The occupation of 7a″ in HAsS from energy bounds alone

HAsS lies in the yz plane, with z pointing from As to S and H on the +y side. It has As–H = 1.56 Å, As–S = 2.06 Å and ∠HAsS = 101°. Ĥ is the Coulomb Hamiltonian of 8 electrons (42 more are frozen) in 8 orbitals: 17a′² 18a′² 6a″² 19a′² of Hartree–Fock (RHF) in cc-pVDZ, and the span of their 4 most occupied MP2 natural virtuals. Its rounded integrals define a finite-basis problem, not the continuum one. Energies are in mEh, with totals counted from E(RHF) = −2632.268 Eh. The Fock levels are 17a′ −506 (42% on As), 18a′ −431, 6a″ −386 (63% on S), 19a′ −345 (72% on S), 7a″ 32 (60% on As), 20a′ 264 (57% on As), 21a′ 343 (47% on As) and 22a′ 620. Percentages are uncertified weights of orbitals on atoms and, below, of vectors in excitations i → a of the RHF determinant (only the largest are listed).

ψ is the lowest of 924 ¹A′ states (in Cs), and A is the occupation of 7a″, the number of electrons in that orbital. Operators are projected on these states. Enclose ⟨A⟩ in ψ from the concavity of the lowest energy of Ĥ + λA, using a sharp floor under the second level and these trial states, found anew at each λ in fixed orbitals: configuration interaction truncated by excitation rank. Bounds are rounded outwards. Widths are taken from the printed bounds; other table entries, intermediate steps and diagnostics use unrounded values.

As exceptions, the worked example's bounds on ⟨A⟩, its δ, each λ* and ratios quoted in the text come from the printed numbers. The Ritz bound U is rounded up, and Temple's L down.

The RHF value is 0. A's spectrum lies between A₋ = 0 and A₊ = 2. With ψ as a trial state, the lowest ¹A′ level of Ĥ + λA obeys E₀(λ) ≤ E₀(0) + λ⟨A⟩. So ⟨A⟩ is enclosed by a Ritz bound U ≥ E₀(0) and Temple's L = E − σ²/(β − E) ≤ E₀(±λ), where E and σ are a trial state's mean energy and spread. β is the second level (at λ = 0, 73% 6a″ → 7a″) rounded down, and is proved by an untimed Cholesky factorization after lifting the lowest state. λ is in mEh.

CISDTQ5 (837 functions) has U = −73.031. At λ = 50, L = −69.0293 − 11.619²/(211 + 69.0293) ≈ −69.512, so ⟨A⟩ ≥ (−69.512 + 73.031)/50 ≈ 0.070. At λ = −50, L = −78.7742 − 14.207²/(84 + 78.7742) ≈ −80.015, so ⟨A⟩ ≤ (−73.031 + 80.015)/50 ≈ 0.140.
λ | E | σ | β | L | ⟨A⟩
−200 | −214.522 | 8.30 | −146 | −215.527 | ≤ 0.713
−100 | −88.173 | 16.5 | −15 | −91.913 | ≤ 0.189
−50 | −78.774 | 14.2 | 84 | −80.015 | ≤ 0.140
−20 | −75.053 | 13.2 | 141 | −75.863 | ≤ 0.142
−10 | −74.005 | 13.0 | 154 | −74.741 | ≤ 0.171
0 | −73.032 | 12.7 | 165 | −73.709 | –
10 | −72.126 | 12.4 | 175 | −72.753 | ≥ 0.027
20 | −71.278 | 12.2 | 184 | −71.864 | ≥ 0.058
50 | −69.029 | 11.6 | 211 | −69.512 | ≥ 0.070
100 | −66.004 | 10.8 | 245 | −66.380 | ≥ 0.066
200 | −61.601 | 9.63 | 264 | −61.886 | ≥ 0.055

Summed over excited states, the uncertified curvature −E₀″(0) is χ = 2×0.0934²/239 (73% 6a″ → 7a″) + 2×0.0743²/362 (83% 18a′ 19a′ → 7a″²) + 2×0.215²/389 (58% 6a″² → 7a″²) + 2×0.190²/442 (66% 18a′² → 7a″²) + … ≈ 0.000667. If the uncertainty δ = U − L(0) = 0.678 and χ stayed constant, ±λ would give a width of 2δ/λ + χλ, which is least, 0.060, at λ* = √(1.356/0.000667) ≈ 45. Of the actual 0.070, rounding aside, about 50% comes from curvature, 46% from the errors of L and the rest from the error of U.

For each trial space, trying round λ in a range set by λ*, the excitation gap and A's spread, and with the width in units of 0.0941, the distance from RHF's 0 to the uncertified true 0.0941:
trial | dimension | ms each | δ | λ* | best λ tried | lower | upper | width
RHF | 1 | <0.1 | 480 | 1200 | 1000, −50 | A₋ | A₊ | 21
CISD | 87 | 0.7 | 37 | 330 | 1000, −50 | 0.0 | 1.4 | 15
CISDT | 299 | 5 | 32 | 310 | 1000, −50 | 0.0 | 1.2 | 13
CISDTQ | 625 | 28 | 1.4 | 65 | 100, −50 | 0.062 | 0.162 | 1.1
CISDTQ5 | 837 | 68 | 0.68 | 45 | ±50 | 0.070 | 0.140 | 0.74
CISDTQ56 | 913 | 89 | 0.0072 | 4.6 | ±5 | 0.0910 | 0.0973 | 0.067

From CISDTQ5 to CISDTQ56, δ shrinks 94-fold and the width 11-fold. The largest changes of occupation from RHF are 18a′ −0.028, 6a″ −0.089, 7a″ +0.094, 20a′ +0.033 and 21a′ +0.025 (uncertified).

Varying As–S, with new orbitals, CISDTQ56 gives:
As–S | RHF value | β − U | δ | λ | lower | upper
1.80 Å | 0 | 310 | 0.0020 | ±5 | 0.0534 | 0.0557
2.06 Å | 0 | 238 | 0.0072 | ±5 | 0.0910 | 0.0973
2.40 Å | 0 | 167 | 0.036 | ±5 | 0.178 | 0.203
2.80 Å | 0 | 94 | 0.067 | ±10 | 0.222 | 0.260

So ⟨A⟩ rises at each step from 1.80 Å to 2.80 Å.